Bounds on the spread of a π₃ hole in 1-naphthylamine

1-Naphthylamine, C₁₀H₉N, has the SMILES Nc1cccc2ccccc12, whose order numbers its heavy atoms. It is held planar, with these (y, z) in Å: N1 (−2.10, −1.73), C2 (−0.78, −1.35), C3 (0.22, −2.32), C4 (1.58, −1.97), C5 (1.97, −0.65), C6 (0.99, 0.38), C7 (1.36, 1.75), C8 (0.41, 2.75), C9 (−0.97, 2.41), C10 (−1.36, 1.09), C11 (−0.40, 0.04), H on N1 (−2.85, −1.06), H on N1 (−2.35, −2.71). The other hydrogens lie on the outer bisectors, with C–H = 1.09 Å. Ĥ is the Coulomb Hamiltonian of 8 of its 12 valence π electrons (68 electrons in all are frozen) in 8 orbitals: π₃² π₄² π₅² π₆² of Hartree–Fock (RHF) in 6-31G, and the lowest 4 of the 5 virtual π combinations closest to the STO-3G space. Its rounded integrals define a finite-basis problem, not the continuum one. Energies are in eV, with totals counted from E(RHF) = −438.224 Eh. The Fock levels are π₃ −11.59 (24% on C4), π₄ −9.55 (24% on C7), π₅ −8.61, π₆ −6.93 (24% on C5), π₇ 4.95, π₈ 5.86 (21% on C6), π₉ 8.19 (19% on C2) and π₁₀ 10.38. Percentages are uncertified weights of orbitals on atoms and, below, of vectors in excitations i → a of the RHF determinant (only the largest are listed).

ψ is the lowest of 1764 ¹A′ states (in Cs). An electron is suddenly removed from π₃. Bound the probability F(t) that the ion is left less than t above ψ, from k Lanczos steps on the normalized hole state. Their diagonal and off-diagonal elements a_k and b_k are fixed by its first 2k energy moments (ψ comes from an untimed, verified diagonalization). Bounds are rounded outwards. Widths are taken from the printed bounds; other table entries, intermediate steps and diagnostics use unrounded values.

The π₃ spin orbital has occupation 0.9863, and its hole spreads over 2352 ²A″ states with mean a₁ = 11.853, against Koopmans' 11.59. The variance, b₁² = 2.488², is 22% π₅ π₆ → π₈, 12% π₅² → π₇ and 7.4% π₄ π₆ → π₉. By Cantelli, F(8) ≤ 2.488²/(2.488² + 3.853²) ≈ 0.295 and F(20) ≥ 8.147²/(2.488² + 8.147²) ≈ 0.914.

With a₂ = 18.994 and b₂ = 5.426, the orthonormal polynomials at t = 14 are p₁ = 2.147/2.488 = 0.8629 and p₂ = (−4.994×0.8629 − 2.488)/5.426 = −1.2527. So a line at 14 can hold at most 1/(1 + 0.8629² + 1.2527²) ≈ 0.302. It does so when the Lanczos matrix is extended to 3×3 with the diagonal element 14 − 5.426×0.8629/(−1.2527) ≈ 17.7, which gives the rounded weights 0.6749 at 10.5, 0.3018 at 14 and 0.0233 at 24.1. By the Chebyshev–Markov–Stieltjes inequalities, its weight below t, without and with that line, encloses the true one: F(14) is in [0.674, 0.977]. No gap is needed.

The chain goes on with (a, b) = (27.5, 8.0), (30.8, 12.9), …, and 32 steps take 72 ms. The table bounds F(t), and its last row the most that any cell of a fine partition of the energy axis can hold:
t | k = 1 | k = 2 | k = 4 | k = 8 | k = 16 | k = 32
8 | [0, 0.295] | [0, 0.095] | [0, 0.010] | [0, 0.003] | [0, 0.002] | [0, 0.001]
10 | [0, 0.644] | [0, 0.464] | [0, 0.179] | [0, 0.106] | [0, 0.059] | [0.008, 0.010]
11 | [0, 0.895] | [0, 0.894] | [0.027, 0.866] | [0.099, 0.846] | [0.203, 0.832] | [0.770, 0.790]
12 | [0.003, 1] | [0.183, 0.960] | [0.600, 0.887] | [0.670, 0.868] | [0.757, 0.844] | [0.786, 0.807]
13 | [0.174, 1] | [0.503, 0.970] | [0.738, 0.903] | [0.767, 0.884] | [0.803, 0.858] | [0.835, 0.842]
14 | [0.426, 1] | [0.674, 0.977] | [0.783, 0.926] | [0.802, 0.905] | [0.818, 0.882] | [0.838, 0.849]
16 | [0.735, 1] | [0.813, 0.990] | [0.825, 0.983] | [0.839, 0.971] | [0.854, 0.956] | [0.876, 0.936]
20 | [0.914, 1] | [0.914, 1] | [0.949, 0.999] | [0.960, 0.997] | [0.969, 0.995] | [0.977, 0.991]
any one line | ≤ 1 | ≤ 0.94 | ≤ 0.86 | ≤ 0.83 | ≤ 0.81 | ≤ 0.78

Diagonalization (uncertified) finds the main lines 0.78 at 10.80 (73% π₃ hole), 0.051 at 12.22 (57% π₆² → π₇), 0.020 at 15.32 (23% π₄ π₆ → π₇) and 0.018 at 17.14 (16% π₄² → π₇). The widest interval left, at t = 16, is 0.68 eV from the line at 15.32. By k = 32, at least 22% of the π₃ hole is provably outside its strongest line.

For each hole, the same bounds on F at a window's two ends bound the weight in it:
hole | occupation | a₁ | b₁ | k | heaviest Ritz line | window | weight in it
π₃ | 0.986 | 11.85 | 2.49 | 32 | 0.778 at 10.81 | 9 to 13 | [0.833, 0.840]
π₄ | 0.980 | 9.89 | 2.07 | 32 | 0.927 at 9.44 | 7 to 11 | [0.937, 0.941]
π₅ | 0.972 | 9.13 | 2.23 | 32 | 0.953 at 8.68 | 7 to 11 | [0.956, 0.958]
π₆ | 0.965 | 7.51 | 2.61 | 32 | 0.952 at 6.97 | 5 to 9 | [0.952, 0.953]